Frustrating spins 3/2 on a square pyramid

All 5 sites have spin s = 3/2. H = Σ J Sᵢ·Sⱼ over 8 bonds:
J = 1 on 1–5, 2–5, 3–5, 4–5
J = −1 on 1–4, 2–3
J = x on 1–2, 3–4
As x rises from 0, bound the first point x* at which the ground state's total spin changes.

Bounds are rounded outwards (lower ones down, upper ones up), and the intercepts and slopes of the states' lines are rounded up. Percentages come from the printed bounds.

Write H = A + xB. For x ≤ 0, Lieb–Mattis applies to the sublattices {1,2,3,4} and {5}, of spins 4×3/2 = 6 and 3/2, so S = 9/2. Let E be the lowest energy with S = 9/2, and F that of the other 7 sectors. Certified diagonalization (<0.1 s) gives, at x = 0:
S | multiplets | energy ≥ | slope ⟨B⟩ ≤
1/2 | 20 | −9.001 | −4.499
3/2 | 34 | −10.501 | −2.999
5/2 | 36 | −12.001 | −0.999
7/2 | 30 | −13.501 | 1.501
9/2 | 20 | −15.001 | 4.501
11/2 | 10 | −9.501 | 4.501
13/2 | 4 | −3.001 | 4.501
15/2 | 1 | 4.499 | 4.501

Split B into solvable pieces:
  S₁·S₂ ≥ −(3/2)×(3/2 + 1) = −3.75; likewise S₃·S₄
So B ≥ −2×3.75 = −7.5. By Weyl, F ≥ −13.501 − 7.5x while E's state at x = 0 gives E ≤ −14.999 + 4.501x, so x* ≥ 1.498/12.001 ≥ 0.124.

E and F are concave, so they lie above their chords and below their states' lines ⟨A⟩ + x⟨B⟩. The spin holds while one of E's lines is under F's chords, and has changed once one of F's lines is under E's chords. A coarse scan first finds the spin changed at x = 1, so start there.
x = 1: E ≥ −10.501 with line −14.999 + 4.501x, and F ≥ −13.742 (S = 1/2) with line −8.835 − 4.906x.
  −14.999 + 4.501x minus F's chord is −1.498 at 0 and 3.244 at 1, so x* ≥ 1×1.498/4.742 ≥ 0.31.
  S = 7/2's line from x = 0, −13.499 + 1.501x, minus E's chord is 1.502 at 0 and −1.497 at 1, so x* ≤ 1×1.502/2.999 ≤ 0.501.
x = 0.4: E ≥ −13.201 with line −14.999 + 4.501x, and F ≥ −12.901 (S = 7/2) with line −13.499 + 1.501x.
  [0, 0.4] is safe: at worst, at 0.4, −13.198 < −12.901.
  −14.999 + 4.501x minus F's chord is −0.2976 at 0.4 and 3.244 at 1, so x* ≥ 0.4 + 0.6×0.2976/3.5416 ≥ 0.450.
x = 0.53: E ≥ −12.616 with line −14.999 + 4.501x, and F ≥ −12.706 (S = 7/2) with line −13.499 + 1.501x.
  −14.999 + 4.501x minus F's chord is −0.2976 at 0.4 and 0.09253 at 0.53, so x* ≥ 0.4 + 0.13×0.2976/0.39013 ≥ 0.4991.
x = 0.5: E ≥ −12.7501 with line −14.9999 + 4.5001x, and F ≥ −12.7501 (S = 7/2) with line −13.4999 + 1.5001x.
  −14.9999 + 4.5001x minus F's chord is −0.29886 at 0.4 and 0.00025 at 0.5, so x* ≥ 0.4 + 0.1×0.29886/0.29911 ≥ 0.4999.
  −13.4999 + 1.5001x minus E's chord is 0.00025 at 0.5 and −0.088847 at 0.53, so x* ≤ 0.5 + 0.03×0.00025/0.089097 ≤ 0.5001.

So 0.4999 ≤ x* ≤ 0.5001. The width is 0.040% of the lower end, and Weyl's bound reached 25% of that end. To first order in x, S = 7/2 would cross at (−13.501 + 15.001)/(4.501 − 1.501) ≈ 0.500. Classical spins start to cant near 0.500. Further diagonalization finds a ground state with S = 7/2 at x = 0.502; S = 1/2 at x = 1, 1.5, 2 and 3; S = 3/2 at x = 5 and 10.